A one-dimensional mixture of three Bose gases with contact repulsion

Spinless particles fill an infinite line, with ħ = 1, total density 1 and pair potentials λc δ(x − x′). We bound the ground-state energy per particle, E, at λ = 0.02, 0.2, 1 and 5.

Species | Density | Mass | c with A | c with B | c with C
A (boson) | 0.6 | 1 | 4 | 6 | 0
B (boson) | 0.2 | 2 | 6 | 5 | 3
C (boson) | 0.2 | 4 | 0 | 3 | 8

Bounds on E and e(γ) are rounded outwards (lower ones down, upper ones up). Gaps come from the printed numbers.

A Lieb–Liniger gas of density n, inverse mass μ and coupling g has the energy density μn³e(γ)/2, with γ = g/(μn). Here e rises from γ at weak coupling to π²/3, and is enclosed from its integral equation, at the unrounded γ. The lowest state of any symmetry is bosonic, so this is a lower bound for any set of species that share μ and g. Split H into such pieces, where the μ's of those that hold a species add to at most its 1/mass, and the g's of those that hold a pair to at most its λc. The pieces' energies add to a lower bound.

λ | Piece | n | μ | g | γ | e(γ) ≥ | Energy
0.02 | AB | 0.8 | 0.464 | 0.08 | 0.216 | 0.1760 | 0.020906
0.02 | BC | 0.4 | 0.036 | 0.02 | 1.39 | 0.8161 | 0.000940
0.02 | C | 0.2 | 0.214 | 0.14 | 3.27 | 1.420 | 0.001216
So E ≥ 0.02306. Unused coupling: AB 0.04, BC 0.04.
0.2 | AB | 0.8 | 0.48 | 0.68 | 1.77 | 0.9678 | 0.11892
0.2 | BC | 0.4 | 0.02 | 0.32 | 40.0 | 2.984 | 0.00191
0.2 | A | 0.6 | 0.52 | 0.12 | 0.385 | 0.2928 | 0.01644
0.2 | C | 0.2 | 0.23 | 1.28 | 27.8 | 2.865 | 0.00264
So E ≥ 0.1399. Unused coupling: AB 0.52, BC 0.28.
1 | AB | 0.8 | 0.5 | 2.8 | 7.00 | 2.042 | 0.2614
1 | A | 0.6 | 0.5 | 1.2 | 4.00 | 1.584 | 0.0855
1 | C | 0.2 | 0.25 | 8 | 160 | 3.209 | 0.0032
So E ≥ 0.350. Unused coupling: AB 3.2, BB 2.2, BC 3.
5 | AB | 0.8 | 0.5 | 13 | 32.5 | 2.920 | 0.3738
5 | A | 0.6 | 0.5 | 7 | 23.3 | 2.794 | 0.1509
5 | C | 0.2 | 0.25 | 40 | 800 | 3.273 | 0.0033
So E ≥ 0.528. Unused coupling: AB 17, BB 12, BC 15.

From above, a group of species shares one Lieb–Liniger wavefunction, with μ averaged over its particles and g over its pairs. Groups that overlap are independent, and add the mean field λc n n′ for each two of their species. Separate domains divide the line; n is then the density inside one, and its energy is weighted by its share.

λ | Group | Domain (share) | n | μ | g | γ | e(γ) ≤ | Energy
0.02 | A | 1 (0.75) | 0.8 | 1 | 0.08 | 0.100 | 0.087231 | 0.016748
0.02 | C | 1 (0.75) | 4/15 | 0.25 | 0.16 | 2.40 | 1.1815 | 0.002100
0.02 | B | 2 (0.25) | 0.8 | 0.5 | 0.1 | 0.250 | 0.20099 | 0.006432
So E ≤ 0.02528.
0.2 | A | 1 (0.75) | 0.8 | 1 | 0.8 | 1.00 | 0.63923 | 0.12273
0.2 | C | 1 (0.75) | 4/15 | 0.25 | 1.6 | 24.0 | 2.8066 | 0.00499
0.2 | B | 2 (0.25) | 0.8 | 0.5 | 1 | 2.50 | 1.2119 | 0.03878
So E ≤ 0.1665.
1 | A | 1 (0.77) | 60/77 | 1 | 4 | 5.13 | 1.791 | 0.3262
1 | C | 1 (0.77) | 20/77 | 0.25 | 8 | 123 | 3.186 | 0.0054
1 | B | 2 (0.23) | 20/23 | 0.5 | 5 | 11.5 | 2.407 | 0.0910
So E ≤ 0.423.
5 | A | 1 (0.79) | 60/79 | 1 | 20 | 26.3 | 2.845 | 0.4923
5 | C | 1 (0.79) | 20/79 | 0.25 | 40 | 632 | 3.270 | 0.0052
5 | B | 2 (0.21) | 20/21 | 0.5 | 25 | 52.5 | 3.054 | 0.1385
So E ≤ 0.636.

Method | λ = 0.02 | λ = 0.2 | λ = 1 | λ = 5
E ≥, pieces of one species (0.09 s per λ) | 0.01497 | 0.0931 | 0.225 | 0.326
E ≥, pieces of up to two species (0.05 s) | 0.02306 | 0.1399 | 0.350 | 0.528
E ≥, pieces of up to three species (0.05 s) | 0.02306 | 0.1399 | 0.350 | 0.528
E ≤, all independent | 0.03178 | 0.2612 | 1.066 | 4.527
E ≤, one group | 0.03182 | 0.2343 | 0.655 | 1.055
E ≤, all apart | 0.04012 | 0.2626 | 0.657 | 0.996
E ≤, best grouping | 0.02528 | 0.1665 | 0.423 | 0.636
best gap/upper bound | 8.8% | 16% | 17% | 17%